Weighted clusters for the spin-1/2 Heisenberg model on the star lattice with the short diagonals of its dodecagons, J = (1, 1, 1)

Spins 1/2 sit on the infinite star lattice with the short diagonals of its dodecagons. Its 2D cell has six sites (A1 to A6), and A6(0,−1) is A6 shifted by (0,−1) cells. Each cell's 21 bonds form three symmetry classes:
class 1, J₁ = 1: A1–A2, A1–A4, A2–A4, A3–A5, A3–A6, A5–A6 (making triangles)
class 2, J₂ = 1: A1–A6(0,−1), A2–A5(−1,0), A3–A4 (making dimers)
class 3, J₃ = 1: A1–A3, A1–A3(0,−1), A1–A5(−1,0), A1–A5(0,−1), A2–A3, A2–A3(−1,0), A2–A6(−1,0), A2–A6(0,−1), A4–A5, A4–A5(−1,0), A4–A6, A4–A6(0,−1) (short diagonals, making a connected net)
H = Σ J Sᵢ·Sⱼ counts each bond once, with ħ = 1. Bound the ground-state energy per site, e.

Bounds are rounded outwards (lower ones down, upper ones up), and a tiny safety margin can shift even round values. Gaps and percentages come from the printed numbers.

Let c₁, c₂, c₃ be the means of ⟨S·S⟩ over each class. Then e = c₁ + 0.5 c₂ + 2c₃. Adding angular momenta shows 4c₃ ≥ −3/2 on a four-arm star (A1, A3, A3(0,−1), A5(−1,0), A5(0,−1)), c₁ + 2c₃ ≥ −3/4 on a triangle (A1, A2, A3) and 3c₁ + 2c₂ + 4c₃ ≥ −7/4 on a triangular bipyramid (A1, A2, A4, A3, A5(−1,0)). Multiplying by 0.125, 0.25 and 0.25 and summing gives e ≥ −0.8125.

Any state bounds e from above. These repeat a unit along the given cell vectors, perhaps with commuting or disjoint gates on top, so that interval arithmetic can evaluate them on the infinite lattice.
optimized unit | repeated by | e ≤
24 unentangled spins | (2,−4) (1,0) | −0.3835
24 spins with 84 commuting gates exp(−iθSᶻSᶻ), one a bond, in local axes | (2,−4) (1,0) | −0.5257
one 16-site and one 8-site cluster | (2,−4) (1,0) | −0.5268
one 16-site and one 8-site cluster joined by four 4-site gates | (2,−4) (1,0) | −0.5521

For Anderson's cluster bound, spread one cell's total couplings, 6 for c₁, 3 for c₂ and 12 for c₃, over the matching terms in a cluster, to make an operator W. Averaged over its symmetry copies, ⟨W⟩ = 6e in the ground state, so e ≥ λ/6 for its lowest eigenvalue λ. The weights can be tuned, and other terms added with weights that cancel over equivalent places, since neither changes that average. These are six of 47 clusters tried with tuned weights, each the best trade-off of bound and simplicity in its size range, except II, picked as a weaker contrast:
I, a triangle with two of its nine neighbours: A1, A3, A4, A2, A2(1,0)
II, a class-1 triangle with three of its nine neighbours: A1, A2, A4, A3, A5(−1,0), A6(0,−1)
III, A1 with its seven neighbours: A1, A6(0,−1), A2, A4, A3, A5(−1,0), A3(0,−1), A5(0,−1)
IV, a triangle with eight of its nine neighbours: A1, A3, A4, A2, A6(0,−1), A5, A6, A5(−1,0), A2(1,0), A5(0,−1), A3(0,−1)
V, a class-1 triangle with its nine neighbours: A1, A2, A4, A3, A5(−1,0), A6(0,−1), A5, A6, A3(−1,0), A3(0,−1), A5(0,−1), A6(−1,0)
VI, a class-2 bond with its eight neighbours and four further sites: A1, A6(0,−1), A2, A4, A3(0,−1), A5(0,−1), A3, A4(0,−1), A5(−1,0), A2(1,−1), A5, A2(0,−1), A3(−1,0), A4(1,−1)

The table has certified lower bounds on e, with the number of free weights in brackets. The gap is from a row's best bound to the best trial state's energy, relative to that energy's magnitude, 0.5521.
cluster | sites | bonds by class | equal weights | tuned weights | added pair terms | added four-site terms | gap | seconds
I | 5 | 3+1+3 | −0.9476 | −0.8330 (4) | none free | −0.8330 (5) | 51% | <0.1
II | 6 | 3+3+6 | −0.8422 | none free | none free | none free | 53% | <0.1
III | 8 | 6+3+8 | −0.8469 | −0.6709 (7) | −0.6696 (8) | −0.6625 (31) | 20% | 0.3
IV | 11 | 9+4+12 | −0.7685 | −0.6617 (22) | −0.6589 (40) | not run | 19% | 1
V | 12 | 12+3+12 | −0.7501 | −0.6587 (3) | none free | −0.6573 (11) | 19% | 0.5
VI | 14 | 10+5+16 | −0.7840 | −0.6648 (6) | −0.6580 (12) | not run | 19% | 2
On V, tuned weights close 46% of the gap from −0.7501, added pair terms none and added four-site terms 0.71%. The 5 sites of I beat the 6 of II by 0.0092.

Number the sites of V from 1 to 12. Each row's terms share its weight evenly.
for | terms | equal weight | mean in a ground state of that W | tuned weight
c₁ | 1–2, 1–3, 2–3 | 1.5 | 0.250 | 3.36
c₁ | 4–7, 4–8, 5–9, 5–12, 6–10, 6–11 | 3 | 0.000 | 1.64
c₁ | 7–8, 9–12, 10–11 | 1.5 | −0.750 | 1
c₂ | 1–6, 2–5, 3–4 | 3 | −0.417 | 3
c₃ | 1–4, 1–5, 2–4, 2–6, 3–5, 3–6 | 6 | −0.417 | 6.61
c₃ | 1–10, 1–11, 2–9, 2–12, 3–7, 3–8 | 6 | 0.000 | 5.39
Equal weights let c₁ be −0.750 on 7–8 but 0.250 on the equivalent 1–2. Tuning gives these two terms the weights 0.33 and 1.1, and both means become 0.094 in a mixture of the tuned W's lowest states. For total Sᶻ = 1, 2, 3, 4, 5, W's lowest levels are −3.9524, −3.9524, −3.9524, −2.1158, 0.9582, and no other sector goes below the least of them. With these rounded weights, interval Cholesky factorization proves W ≥ −3.9524, so e ≥ −0.6588. The table's −0.6587 comes from a separate certificate, with the weights tuned to seven decimals.

The best lower bound is the table's entry for V with added four-site terms, whose certificate isn't printed. So −0.6573 ≤ e ≤ −0.5521, which is 0.1686 to 0.2738 below the unentangled state's −0.3835. Diagonalizing 18 sites with periods (1,1) (1,−2) gives an uncertified −0.6128.
uncertified mean | optimum of cluster V | best trial state | difference × coefficient in e
c₁ | 0.0968 | 0.1847 | 0.0879
c₂ | −0.2271 | −0.3402 | −0.0566
c₃ | −0.3203 | −0.2833 | 0.0740
The last column adds up to 0.1053, which differs from cluster V's gap of 0.1052 owing to rounding.

Retuning cluster V, without added terms, at other values of J₂ gives these bounds, beside its uncertified means:
J₂ | e ≥ | c₁ | c₂ | c₃
0.25 | −0.6190 | −0.04 | 0.01 | −0.29
0.5 | −0.6219 | 0.001 | −0.06 | −0.30
0.75 | −0.6352 | 0.06 | −0.15 | −0.32
1.25 | −0.6927 | 0.14 | −0.32 | −0.32
1.5 | −0.7379 | 0.16 | −0.40 | −0.30
2 | −0.8589 | 0.16 | −0.56 | −0.23
Used as a trial state at another J₂, the original ground state has energy e + (0.5 c₂)(J₂ − 1), which can't be below that row's bound. Since e ≤ −0.5521, J₂ = 2 gives c₂ ≥ (−0.8589 + 0.5521)/0.5 ≥ −0.614 and J₂ = 0.25 gives c₂ ≤ (−0.6190 + 0.5521)/(−0.375) ≤ 0.179.